Entropy of the two-species Widom–Rowlinson gas on the medial martini lattice

The infinite medial martini lattice has sites A to F in each cell (x,y). The bonds are A–B, A–C, A–E(1,−1), A–F(0,−1), B–C, B–D, B–E, C–D, C–F, D–E, D–F, E–F(−1,0) and their translates, where a bare letter means cell 0. Each site is empty (0, with n = 0) or holds a particle a or b (n = 1). cᵢⱼ is 1 for two particles of different species and otherwise 0. The Boltzmann weight has a factor (1 − cᵢⱼ) for each bond. Z sums these weights on a box of N sites with free boundaries. Bound p = lim (ln Z)/N, the entropy per site.

Bounds are rounded outwards (lower ones down, upper ones up). Gaps and percentages come from the printed numbers.

Give the states 0, a, b independent probabilities (1/2, 1/2, 0) on every site, which breaks no exclusion. No state has an entropy above p, so p ≥ 0.6931.

Order the sites by y, then x, then letter, and write the weight as a product of one factor W per site, which depends on that site and on a few earlier ones, its shield. Summing over the last site turns its W into a number R(shield), and so on backwards, so each site multiplies Z by between min R and max R. Moving a positive factor from some sites in one W to their translates in another leaves p unchanged, and can make R more even. Each site is numbered 0, and its shield 1, 2, … is the first k of its list, but always includes those before the semicolon, with which it interacts.
A: E(1,−1), F(0,−1); F(−1,0), E(2,−1), F(1,−1), E(3,−1), F(2,−1)
B: A; F(−1,0), E(2,−1), F(1,−1), E(−1,0), F(−2,0), E(3,−1)
C: B, A; F(−1,0), E(2,−1), F(1,−1), E(3,−1), F(2,−1)
D: C, B; F(−1,0), E(2,−1), F(1,−1), E(3,−1), F(2,−1)
E: D, B, F(−1,0); E(−1,0), F(−2,0), C, E(−2,0)
F: D, C; E(2,−1), F(1,−1), E(3,−1), F(2,−1), E
Shield states are listed up to permuting the species. States that break an exclusion within the shield cannot occur, and are left out.

With nothing moved, only the sites that interact with site 0 matter.
A: With the exclusion already obeyed on 1–2, W = (1 − c₀₁)(1 − c₀₂), so R(00) = 3, R(0a) = R(a0) = R(aa) = 2.
B: W = (1 − c₀₁), so R(0) = 3, R(a) = 2.
C: With the exclusion already obeyed on 1–2, W = (1 − c₀₁)(1 − c₀₂), so R(00) = 3, R(0a) = R(a0) = R(aa) = 2.
D: With the exclusion already obeyed on 1–2, W = (1 − c₀₁)(1 − c₀₂), so R(00) = 3, R(0a) = R(a0) = R(aa) = 2.
E: With the exclusion already obeyed on 1–2, W = (1 − c₀₁)(1 − c₀₂)(1 − c₀₃), so R(000) = 3, R(0ab) = R(a0b) = R(aab) = 1, and otherwise R = 2.
F: With the exclusion already obeyed on 1–2, W = (1 − c₀₁)(1 − c₀₂), so R(00) = 3, R(0a) = R(a0) = R(aa) = 2.
Hence 2 × 2 × 2 × 2 × 1 × 2 ≤ e^(6p) ≤ 3 × 3 × 3 × 3 × 3 × 3, and 0.577 ≤ p ≤ 1.099.

At k = 1, move factors from 1 of B to 0 of A; 2 of C to 0 of A; 1 of C to 0 of B; 2 of E to 0 of B; 1 of E to 0 of D; 2 of F to 0 of C; 1 of F to 0 of D; 1,2 of C to 0,1 of B; 1,2 of E to 0,2 of D and 1,2 of F to 0,1 of D.
A: With the exclusion already obeyed on 1–2, W = (1 − c₀₁)(1 − c₀₂) · (5/6)^n₀ · (3/4)^n₀, so R(00) = 1 + 2×5/8 = 9/4, R(0a) = R(a0) = R(aa) = 1 + 5/8 = 13/8.
B: W = (1 − c₀₁) · (6/5)^n₁ · (3/4)^(n₀ − n₀n₁) · (2/3)^n₀, and R = 1 + 2×1/2 = 2 always.
C: With the exclusion already obeyed on 1–2, W = (1 − c₀₁)(1 − c₀₂) · (4/3)^(n₁ − n₁n₂ + n₂) · (2/3)^n₀, so R(00) = 1 + 2×2/3 = 7/3, R(0a) = R(a0) = R(aa) = 4/3 + 8/9 = 20/9.
D: With the exclusion already obeyed on 1–2, W = (1 − c₀₁)(1 − c₀₂) · (2/3)^(2n₀ − n₀n₁ − n₀n₂), so R(00) = 1 + 2×4/9 = 17/9, R(0a) = R(a0) = 1 + 2/3 = 5/3, R(aa) = 2.
E: With the exclusion already obeyed on 1–2, W = (1 − c₀₁)(1 − c₀₂)(1 − c₀₃) · (3/2)^(n₁ − n₁n₂ + n₂), so R(00a) = 2, R(0ab) = R(a0b) = R(aab) = 3/2, and otherwise R = 3.
F: With the exclusion already obeyed on 1–2, W = (1 − c₀₁)(1 − c₀₂) · (3/2)^(n₁ − n₁n₂ + n₂), and R = 3 always.
Hence 13/8 × 2 × 20/9 × 5/3 × 3/2 × 3 ≤ e^(6p) ≤ 9/4 × 2 × 7/3 × 2 × 3 × 3, and 0.665 ≤ p ≤ 0.874.

Next, arbitrary moved factors are optimized for each side separately, the lower one by a local search. The upper bound is then the Markov entropy decomposition, which replaces the entropy per site by that of a site given its shield. Gaps are relative to Δ ≈ 0.782, the midpoint of the best bounds.
k | shield states | p ≥ | p ≤ | gap/Δ | time
1 | 29 | 0.757 | 0.807 | 6.4% | 0.2 s
2 | 32 | 0.760 | 0.805 | 5.8% | 0.2 s
3 | 69 | 0.7775 | 0.7867 | 1.2% | 0.2 s
4 | 185 | 0.7806 | 0.7838 | 0.41% | 0.3 s
5 | 465 | 0.7816 | 0.7828 | 0.15% | 0.7 s
6 | 1,214 | 0.78170 | 0.78270 | 0.13% | 4 s
7 | 3,097 | 0.78191 | 0.78257 | 0.084% | 33 s

The Bethe approximation, 0.7558, lies 3.3% of Δ below the best lower bound. At k = 5, the upper bound is 1.099 with nothing moved, 0.8814 with one-site factors, 0.7936 with pairs, 0.7832 with triples and 0.7828 with four-site factors, as with all factors.

The local distribution that attains the k = 7 upper bound has, uncertified, ⟨nᵢ⟩ = 0.449, against 0.500 in the product state. With an added weight w^(nᵢ) for each site, w = 10/11 gives p ≤ 0.74068 and w = 11/10 gives p ≤ 0.82621. As p is convex in ln w, with slope ⟨nᵢ⟩, chords to p ≥ 0.78191 prove 0.432 ≤ ⟨nᵢ⟩ ≤ 0.465, averaged over sites.